Consistent marginals for the frustrated Ising chain in a tilted field

Each site n ∈ ℤ has a spin ½, with Pauli matrices Xₙ, Yₙ, Zₙ, and

H = Σₙ [XₙXₙ₊₁ + 0.5 XₙXₙ₊₂ − 0.5 Zₙ − Xₙ].

Bound the ground-state energy per site, e, by requiring a cluster's density matrix to look translation invariant.

Gaps and percentages come from the printed, rounded numbers, unless stated otherwise.

On sites 1…4, sharing each term equally among its copies gives

K = (1/3) (X₁X₂ + X₂X₃ + X₃X₄) + (1/4) (X₁X₃ + X₂X₄) − (1/8) (Z₁ + Z₂ + Z₃ + Z₄) − (1/4) (X₁ + X₂ + X₃ + X₄),

whose translates add up to H. The lowest of the 16 levels of K is −1.06444. So e ≥ −1.0645 (bounds are verified and rounded outwards). Averaged over translations, the true state has the same reduced density matrix (marginal) on sites 1, 2, 3 and on 2, 3, 4, and minimizing ⟨K⟩ under that condition raises the bound to −0.9655. To see what matters, each row below requires one more operator to have the same mean on all its copies in the cluster. Each was picked for its gain and simplicity, from up to 13 tried at that step.

operator | copies' means in the previous optimal density matrix | e ≥ | part of the full gain so far | lost if only this row is dropped (from unrounded values)
ZₙXₙ₊₁ | 0.01, −0.53, 0.72 | −0.9997 | 65% | 10%
XₙZₙ₊₁ | 0.20, −0.02, 0.34 | −0.9830 | 82% | 10%
YₙYₙ₊₁ | 0.27, 0.54, 0.27 | −0.9733 | 92% | 13%
Xₙ | 0.01, 0.34, 0.34, 0.01 | −0.9694 | 96% | 5%
Zₙ | 0.598, 0.540, 0.540, 0.598 | −0.9678 | 98% | 2%

The multipliers of these conditions add terms that cancel between translates. Rounded, they give the certificate

K′ = 0.33 X₁X₂ + 0.34 X₂X₃ + 0.33 X₃X₄ + 0.25 X₁X₃ + 0.25 X₂X₄ − 0.1 Z₁ − 0.15 Z₂ − 0.15 Z₃ − 0.1 Z₄ − 0.27 X₁ − 0.23 X₂ − 0.23 X₃ − 0.27 X₄ + 0.07 Z₁X₂ − 0.12 Z₂X₃ + 0.05 Z₃X₄ + 0.05 X₁Z₂ − 0.12 X₂Z₃ + 0.07 X₃Z₄ − 0.02 Y₁Y₂ + 0.04 Y₂Y₃ − 0.02 Y₃Y₄.

The lowest of the 16 levels of K′ is −0.9736. So e ≥ −0.9736. The last row's −0.9678 uses the multipliers before rounding, and the full −0.9655 uses all the conditions, in separate certificates.

Matrix-product states of bond dimension χ give e ≤ −0.9387 (χ = 2) and −0.9397 (χ = 4 to 32). The best product state found has −0.93111, so the correlation energy is about 0.00859. The table's three lower bounds impose no condition, equal means for the terms of H, and equal marginals. The gap from the third to −0.9397 is given relative to the correlation energy.

cluster | states | no condition | terms of H | marginals | gap | time
1, 2, 3 | 8 | −1.022 | −1.022 | −1.022 | 958% | 0.02 s
1…4 | 16 | −1.0645 | −0.990 | −0.9655 | 300% | 0.02 s
1…5 | 32 | −1.002 | −0.9654 | −0.956 | 190% | 0.04 s
1…6 | 64 | −1.028 | −0.956 | −0.956 | 190% | 0.2 s
1…7 | 128 | −1.005 | −0.952 | −0.9471 | 86% | 3 s

Hence −0.9471 ≤ e ≤ −0.9397. The lower bound comes from the marginals on sites 1…7, by a separate certificate that is not printed. On sites 1…7, operators outside H close 40% of the gap left at −0.952.

uncertified mean | optimum on 4 spins | on 7 | trial state
XₙXₙ₊₁ | −0.299 | −0.299 | −0.306
XₙXₙ₊₂ | −0.258 | −0.259 | −0.276
Zₙ | 0.547 | 0.502 | 0.446
Xₙ | 0.264 | 0.267 | 0.273
ZₙXₙ₊₁ | 0.142 | 0.126 | 0.104
XₙZₙ₊₁ | 0.142 | 0.126 | 0.104
YₙYₙ₊₁ | 0.271 | 0.194 | 0.126

The optimum has entropy 0.59 bits on sites 1…4 but 1.20 on 1, 2, 3, a drop that no translation-invariant state can have. On 1…7 the drop is 0.58 bits.

With coefficient g on O = Xₙ, equal marginals within sites 1…6 and freshly optimized trial states with χ ≤ 16 give:

g | e ≥ | e ≤ | product state | gap | ⟨O⟩ at the optimum | in the trial state
−0.25 | −0.815 | −0.800 | −0.751 | 31% | 0.085 | 0.075
−0.5 | −0.846 | −0.828 | −0.802 | 69% | 0.162 | 0.150
−1 | −0.956 | −0.9397 | −0.93111 | 190% | 0.265 | 0.273
−1.5 | −1.1027 | −1.0887 | −1.0827 | 233% | 0.320 | 0.319
−2 | −1.2754 | −1.2583 | −1.2502 | 211% | 0.375 | 0.365